A conformal image of the disc, of degree 13 and with twofold symmetry

The region is the image of |z| < 1 under f = z + z³/3 + z⁵/5 + z⁷/7 + z⁹/18 + z¹¹/22 + z¹³/52. Bound the lowest eigenvalue λ of the continuum −∇² with a hard wall.

Bounds are rounded outwards (lower ones down, upper ones up). Gaps and percentages come from the printed bounds.

Here f′ = 1 + z² + z⁴ + z⁶ + z⁸/2 + z¹⁰/2 + z¹²/4. As (1 − z²)f′ = 1 − z⁸/2 − z¹²/4 − z¹⁴/4 has a positive real part, f is close-to-convex and so one-to-one (Kaplan). Pulled back to the disc, with z = r exp(iθ), the problem is −∇²ψ = λ|f′|²ψ. The area is π(1 + 1/3 + 1/5 + 1/7 + 1/36 + 1/44 + 1/208) ≤ 1.73151π, so with j = 2.4048255…, Faber–Krahn gives λ ≥ j²/1.73151 ≥ 3.339. The trial state 1 − r² gives λ ≤ 1/(1/6 + 1/60 + 1/210 + 1/504 + 1/3960 + 1/6864 + 1/43680) ≤ 5.250. The torsion function solves −∇²w₁ = |f′|² term by term:

source | term of w₁ | ∫source×w₁/π
1 | (1 − r²)/4 | 0.159885
r⁴ | (1 − r⁶)/36 | 0.029090
r⁸ | (1 − r¹⁰)/100 | 0.012195
r¹² | (1 − r¹⁴)/196 | 0.006730
r¹⁶/4 | (1 − r¹⁸)/1296 | 0.001069
r²⁰/4 | (1 − r²²)/1936 | 0.000740
r²⁴/16 | (1 − r²⁶)/10816 | 0.000136
2r² × cos 2θ | (r² − r⁴)/6 × cos 2θ | 0.023777
2r⁶ × cos 2θ | (r² − r⁸)/30 × cos 2θ | 0.010170
2r¹⁰ × cos 2θ | (r² − r¹²)/70 × cos 2θ | 0.005678
r¹⁴ × cos 2θ | (r² − r¹⁶)/252 × cos 2θ | 0.001817
r¹⁸/2 × cos 2θ | (r² − r²⁰)/792 × cos 2θ | 0.000632
r²²/4 × cos 2θ | (r² − r²⁴)/2288 × cos 2θ | 0.000233
2r⁴ × cos 4θ | (r⁴ − r⁶)/10 × cos 4θ | 0.006122
2r⁸ × cos 4θ | (r⁴ − r¹⁰)/42 × cos 4θ | 0.003412
r¹² × cos 4θ | (r⁴ − r¹⁴)/180 × cos 4θ | 0.001090
r¹⁶ × cos 4θ | (r⁴ − r¹⁸)/308 × cos 4θ | 0.000758
r²⁰/4 × cos 4θ | (r⁴ − r²²)/1872 × cos 4θ | 0.000139
2r⁶ × cos 6θ | (r⁶ − r⁸)/14 × cos 6θ | 0.002041
r¹⁰ × cos 6θ | (r⁶ − r¹²)/108 × cos 6θ | 0.000649
r¹⁴ × cos 6θ | (r⁶ − r¹⁶)/220 × cos 6θ | 0.000450
r¹⁸/2 × cos 6θ | (r⁶ − r²⁰)/728 × cos 6θ | 0.000165
r⁸ × cos 8θ | (r⁸ − r¹⁰)/36 × cos 8θ | 0.000298
r¹² × cos 8θ | (r⁸ − r¹⁴)/132 × cos 8θ | 0.000206
r¹⁶/2 × cos 8θ | (r⁸ − r¹⁸)/520 × cos 8θ | 0.000076
r¹⁰ × cos 10θ | (r¹⁰ − r¹²)/44 × cos 10θ | 0.000117
r¹⁴/2 × cos 10θ | (r¹⁰ − r¹⁶)/312 × cos 10θ | 0.000043
r¹²/2 × cos 12θ | (r¹² − r¹⁴)/104 × cos 12θ | 0.000013

The last column adds up to m₁ ≤ 0.26774. The disc with the same torsional rigidity πm₁ has a lower level (Kohler-Jobin), so λ ≥ j²/√(8m₁) ≥ 3.9515. Iterate −∇²wₙ₊₁ = |f′|²wₙ exactly, with mₙ = ∫|f′|²wₙ/π and m₀ = area/π. Then wₙ has the energy m₂ₙ₋₁/m₂ₙ, an upper bound, and the variance m₂ₙ₋₂/m₂ₙ − (m₂ₙ₋₁/m₂ₙ)². From below, Payne–Rayner's (∫ψ)² ≥ (4π/λ)∫ψ² gives λ²ⁿ⁺¹ ≥ 4/m₂ₙ, and Temple can use λ₂ ≥ 6.67, twice Faber–Krahn's bound (Krahn–Szegő).

n | m₂ₙ₋₁ | m₂ₙ | variance | Payne–Rayner | Temple | upper | Temple's gap/upper | time so far
1 | 0.267731 | 0.0544258 | 7.616 | 4.1887 | 0.569 | 4.9192 | 88% | 10 ms
2 | 0.0114400 | 0.00242426 | 0.182 | 4.4004 | 4.625 | 4.719 | 2.0% | 60 ms
3 | 0.000515132 | 0.000109575 | 0.023 | 4.4850 | 4.689 | 4.7012 | 0.26% | 0.2 s

The best mixtures of the first two, three and four iterates put λ in [4.647, 4.708], [4.6956, 4.6979] and [4.697715, 4.697727]. Against the last upper bound, Faber–Krahn is 29% too low, and Kohler-Jobin 16%.